²⁰⁴Pb in the i13/2–p3/2–f5/2–p1/2 shell model with pairing and quadrupole forces, spin 2

²⁰⁴Pb is modelled as 22 neutrons outside an inert ¹⁸²Pb core, in the finite basis of the orbits 0i13/2, 2p3/2, 1f5/2 and 2p1/2 at ε = 0, 0.7, 1 and 1.6 MeV. They interact only through pairing of time-reversed states, with G = 0.07 MeV (so that a J = 0 pair in one orbit gains (j + ½)G), and the force −0.012 MeV·(r₁r₂/b²)² P₂(cos θ₁₂) between distinct nucleons, for oscillator orbitals of length b. Bound E, the lowest of the 71 levels with spin I = 2 and either parity.

Bounds are rounded outwards (lower ones down, upper ones up). Gaps come from the printed numbers.

Some diagonal elements of the interaction V, in MeV:
p3/2–p3/2, J = 0, 2: −0.24, 0.06
p3/2–f5/2, J = 1…4: −0.07, −0.005, 0.08, −0.02
p3/2–p1/2, J = 1, 2: 0.10, 0.02
f5/2–f5/2, J = 0, 2, 4: −0.33, −0.01, 0.06
f5/2–p1/2, J = 2, 3: −0.02, 0.09
p1/2–p1/2, J = 0: −0.07
Between J = 0 pairs in i13/2, p3/2, f5/2, p1/2, V ≈ [−0.66, −0.26, −0.32, −0.19; −0.26, −0.24, −0.20, −0.24; −0.32, −0.20, −0.33, −0.27; −0.19, −0.24, −0.27, −0.07].

Average over all determinants of (i13/2)¹⁴ (p3/2)⁴ (f5/2)⁴. Pair counts times means of the unrounded V are 91·0.0074 for i13/2–i13/2, 6·0.0105 for p3/2–p3/2, 16·0.0062 for p3/2–f5/2 and 6·0.0092 for f5/2–f5/2, with a mean of 0 for the other 112 pairs. With Σε = 6.8, this centroid, taken without regard to spin, is 7.69.

H is the sum over 231 pairs of V + (ε₁ + ε₂)/21, whose lowest eigenvalues are at least −1.082 (J = 0⁺), −0.177 (J = 0⁺), −0.137 (J = 2⁺) and −0.098 (J = 2⁺). So E ≥ 231·(−1.082) ≥ −249.95.

Minimizing ⟨H⟩ over two-body density matrices that obey necessary conditions gives a lower bound. Coupled to good angular momentum, the matrix has 67 entries, with ⟨I²⟩ = 6 (which fixes the spin only on average). D, Q and G require ⟨O†O⟩ ≥ 0 for O = aa, a†a† and a†a, and T1 and T2 require ⟨O†O + OO†⟩ ≥ 0 for a†a†a† and a†a†a, in blocks labelled by the rank and parity of O. Where a row's optimum clearly violates a block not yet imposed, one is named.
conditions | blocks, largest size | E ≥ | gap | violated eigenvalue | time
D | 15, 6 | −159.58 | 14792% | G(1⁺): −34 | 30 ms
DQ | 30, 6 | 4.20 | 298% | G(1⁺): −1.6 | 50 ms
DG | 35, 9 | 6.61 | 85% | Q(2⁺): −0.29 | 80 ms
DQG | 50, 9 | 7.07 | 44% | T2(5/2⁻): −0.013 | 0.1 s
+T1 | 80, 16 | 7.07 | 44% | T2(5/2⁻): −0.013 | 0.2 s
+T2 | 115, 50 | 7.10 | 42% | – | 1 s
From above, diagonalization in the better parity sector (486 states, 0.2 s) gives 7.57. So 7.10 ≤ E ≤ 7.57 MeV, with the lower bound from the +T2 row, whose own certificate isn't printed. Gaps to that upper bound are shares of 1.13 MeV, the depth of V's lowest eigenvalue.

In the trial state, the DQG certificate's squares make up its gap of 0.50 MeV (G 69%, Q 31%). Of its 20 G blocks, these matter most. Listed, from unrounded values, are the lowest eigenvalue at the DQ optimum, the MeV lost if the block is dropped, its squares' value in the trial state, and the main transitions in its leading square.
block | eigenvalue | loss | value | transitions
(1⁺) | −1.65 | 0.46 | 0.14 | 40% i13/2→i13/2, 36% f5/2→f5/2, 16% p1/2→p1/2
(3⁺) | −0.63 | 0.036 | 0.10 | 92% i13/2→i13/2, 4% p3/2→p3/2
(2⁺) | −0.63 | 0.0064 | 0.08 | 58% p1/2→f5/2, 28% p1/2→p3/2, 7% f5/2→p3/2

The orbits' occupations (uncertified), and the number of pairs in the fullest J = 0 state:
optimum | i13/2 | p3/2 | f5/2 | p1/2 | pairs
DQ | 13.40 | 3.31 | 4.94 | 0.35 | 5.45
DQG | 13.82 | 3.74 | 4.21 | 0.22 | 1.68
+T1 | 13.82 | 3.74 | 4.21 | 0.22 | 1.68
+T2 | 13.82 | 3.73 | 4.26 | 0.20 | 1.66
diagonalization | 13.99 | 3.93 | 3.98 | 0.10 | 1.03

With ⟨H⟩ ≤ 7.57 added, the last rung proves that the lowest state has, on average, 12.92 to 14.00 nucleons in i13/2, 2.34 to 4.00 in p3/2, 3.25 to 5.67 in f5/2 and 0.00 to 1.14 in p1/2.